Charge transfer with four strictly correlated electrons on 9 sites of a triangular lattice

A finite lattice model has four electrons, at most one per site. Along two unit vectors at 60°, the sites are A (0,0), B (1,0), C (8,0), D (7,1), E (8,1), F (5,2), G (6,2), H (7,2), J (8,2):

  A B             C
                 D E
              F G H J

The Coulomb pair energy 120/r is rounded to w = 120, 69, 60, 45, 40, 23, 19, 18, 17, 17, 16, 15, 15, 14, 13 at squared distances r² = 1, 3, 4, 7, 9, 28, 39, 43, 49, 52, 57, 64, 67, 73, 84. For 0 ≤ x ≤ 0.9 the mean occupations are ρ = A 0.5, B 0.4, C 0.9 − x, D 0.5, E 0.6, F x, G 0.2, H 0.4, J 0.5. A plan is a mixture of configurations (lists of occupied sites) with these means, and V(x) is the least mean repulsion of any plan.

The pair energies are
    B  C   D   E  F   G   H   J
A 120 15  16  14 19  17  15  13
B     17  18  16 23  19  17  15
C        120 120 45  60  69  60
D            120 69 120 120  69
E                45  69 120 120
F                   120  60  40
G                       120  60
H                           120

Lower bounds. For a potential u on the sites, let c be the least of repulsion minus summed u over the 126 configurations. Averaging over a plan gives V(x) ≥ c + Σ u_i ρ_i(x), a line of slope u_F − u_C. Each u below is optimal at the stated x, and a configuration that attains c is in brackets.
1. At x = 0, u = (0, 6, 205, 257, 264, 106, 189, 247, 194) has c = 293 − 656 = −363 (ACDJ) and Σuρ = 707.4 − 99x, so V ≥ 344.4 − 99x.
2. At x = 0.9, u = (0, 8, 168, 239, 237, 163, 230, 229, 180) has c = 283 − 639 = −356 (ADEF) and Σuρ = 643.7 − 5x, so V ≥ 287.7 − 5x.
3. Lines 1 and 2 cross at x ≈ 0.60, where u = (0, 8, 177, 243, 237, 113, 176, 233, 180) has c = 283 − 593 = −310 (ADEF) and Σuρ = 644.6 − 64x, so V ≥ 334.6 − 64x.
4. Lines 1 and 3 cross at x = 0.28, where u = (0, 6, 186, 238, 245, 106, 170, 228, 175) has c = 293 − 599 = −306 (ACDJ) and Σuρ = 648.5 − 80x, so V ≥ 342.5 − 80x.
5. Lines 2 and 3 cross at x ≈ 0.79, where u = (0, 8, 173, 243, 237, 113, 180, 233, 180) has c = 283 − 593 = −310 (ADEF) and Σuρ = 641.8 − 60x, so V ≥ 331.8 − 60x.
6. Lines 3 and 4 cross at x ≈ 0.49, where u = (0, 6, 186, 242, 245, 110, 174, 232, 179) has c = 293 − 607 = −314 (ACDJ) and Σuρ = 654.9 − 76x, so V ≥ 340.9 − 76x.
7. Lines 2 and 5 cross at x ≈ 0.80, where u = (0, 8, 169, 239, 237, 162, 229, 229, 180) has c = 283 − 638 = −355 (ADEF) and Σuρ = 644.4 − 7x, so V ≥ 289.4 − 7x.
8. Lines 3 and 6 cross at x ≈ 0.53, where u = (0, 6, 177, 242, 236, 110, 174, 232, 179) has c = 293 − 598 = −305 (ACDJ) and Σuρ = 641.4 − 67x, so V ≥ 336.4 − 67x.

Upper bounds. At both ends, and wherever the highest line changes, a plan attains it:
x = 0: 0.4 ACDJ + 0.2 BCEH + 0.1 ACEH + 0.1 BCEG + 0.1 BDEH + 0.1 CEGJ costs 0.4·293 + 0.2·359 + 0.1·353 + 0.1·301 + 0.1·411 + 0.1·489 = 344.4.
Lines 1 and 4, x = 1.9/19 = 0.1: 0.3 ACDJ + 0.2 BCEH + 0.1 ACGJ + 0.1 ADEJ + 0.1 BCEG + 0.1 BDEH + 0.1 CEFH costs 0.3·293 + 0.2·359 + 0.1·225 + 0.1·352 + 0.1·301 + 0.1·411 + 0.1·459 = 334.5.
Lines 4 and 6, x = 1.6/4 = 0.4: 0.2 ACDJ + 0.2 AEFH + 0.2 BCGJ + 0.1 ADEF + 0.1 BDEH + 0.1 BDEJ + 0.1 CEFH costs 0.2·293 + 0.2·273 + 0.2·231 + 0.1·283 + 0.1·411 + 0.1·358 + 0.1·459 = 310.5.
Lines 6 and 8, x = 4.5/9 = 0.5: 0.3 AEFH + 0.2 BCGJ + 0.1 ACDJ + 0.1 ADEF + 0.1 BDEH + 0.1 BDEJ + 0.1 CDFJ costs 0.3·273 + 0.2·231 + 0.1·293 + 0.1·283 + 0.1·411 + 0.1·358 + 0.1·403 = 302.9.
Lines 8 and 3, x = 1.8/3 = 0.6: 0.3 AEFH + 0.2 BCGJ + 0.1 ADEF + 0.1 ADFJ + 0.1 BDEH + 0.1 BDEJ + 0.1 CDFJ costs 0.3·273 + 0.2·231 + 0.1·283 + 0.1·226 + 0.1·411 + 0.1·358 + 0.1·403 = 296.2.
Lines 3 and 5, x = 2.8/4 = 0.7: 0.3 AEFH + 0.2 BCGJ + 0.1 ADEF + 0.1 ADFJ + 0.1 BDEH + 0.1 BDFJ + 0.1 DEFJ costs 0.3·273 + 0.2·231 + 0.1·283 + 0.1·226 + 0.1·411 + 0.1·234 + 0.1·463 = 289.8.
Lines 5 and 7, x = 42.4/53 = 0.8: 0.4 AEFH + 0.2 BDFJ + 0.1 ADEF + 0.1 BCGJ + 0.1 BDGJ + 0.1 DEFJ costs 0.4·273 + 0.2·234 + 0.1·283 + 0.1·231 + 0.1·301 + 0.1·463 = 283.8.
Lines 7 and 2, x = 1.7/2 = 0.85: 0.4 AEFH + 0.25 BDFJ + 0.1 ADEF + 0.1 BDGJ + 0.05 BEGJ + 0.05 CFGJ + 0.05 DEFJ costs 0.4·273 + 0.25·234 + 0.1·283 + 0.1·301 + 0.05·299 + 0.05·385 + 0.05·463 = 283.45.
x = 0.9: 0.4 AEFH + 0.3 BDFJ + 0.1 ADEF + 0.1 BDGJ + 0.1 EFGJ costs 0.4·273 + 0.3·234 + 0.1·283 + 0.1·301 + 0.1·454 = 283.2.
Mixing neighbouring plans attains it in between, so V is exact throughout. Its greatest sag below its end-to-end chord is 7.5, and relative to that the largest gap was 151% with 2 lines, 46% with 3, 5.1% with 4, 5.0% with 5 and 3.0% with 6 or 7.

At a kink two potentials are optimal, so their difference stops a combination of counts n from fluctuating:
x | slope | in every optimal plan
0.1 | −99 → −80 | n(ABF) = 1
0.4 | −80 → −76 | n(ABCE) = 2
0.5 | −76 → −67 | n(CE) = 1
0.6 | −67 → −64 | 2n(F) + n(BG) − n(AC) = 1, and also n(BF) = 1
0.7 | −64 → −60 | n(G) − n(C) = 0
0.8 | −60 → −7 | 49n(FG) − 4n(CDH) = 45
0.85 | −7 → −5 | n(FG) − n(C) = 1
For any bias b between −60 and −7, V(x) − bx is least at x = 0.8.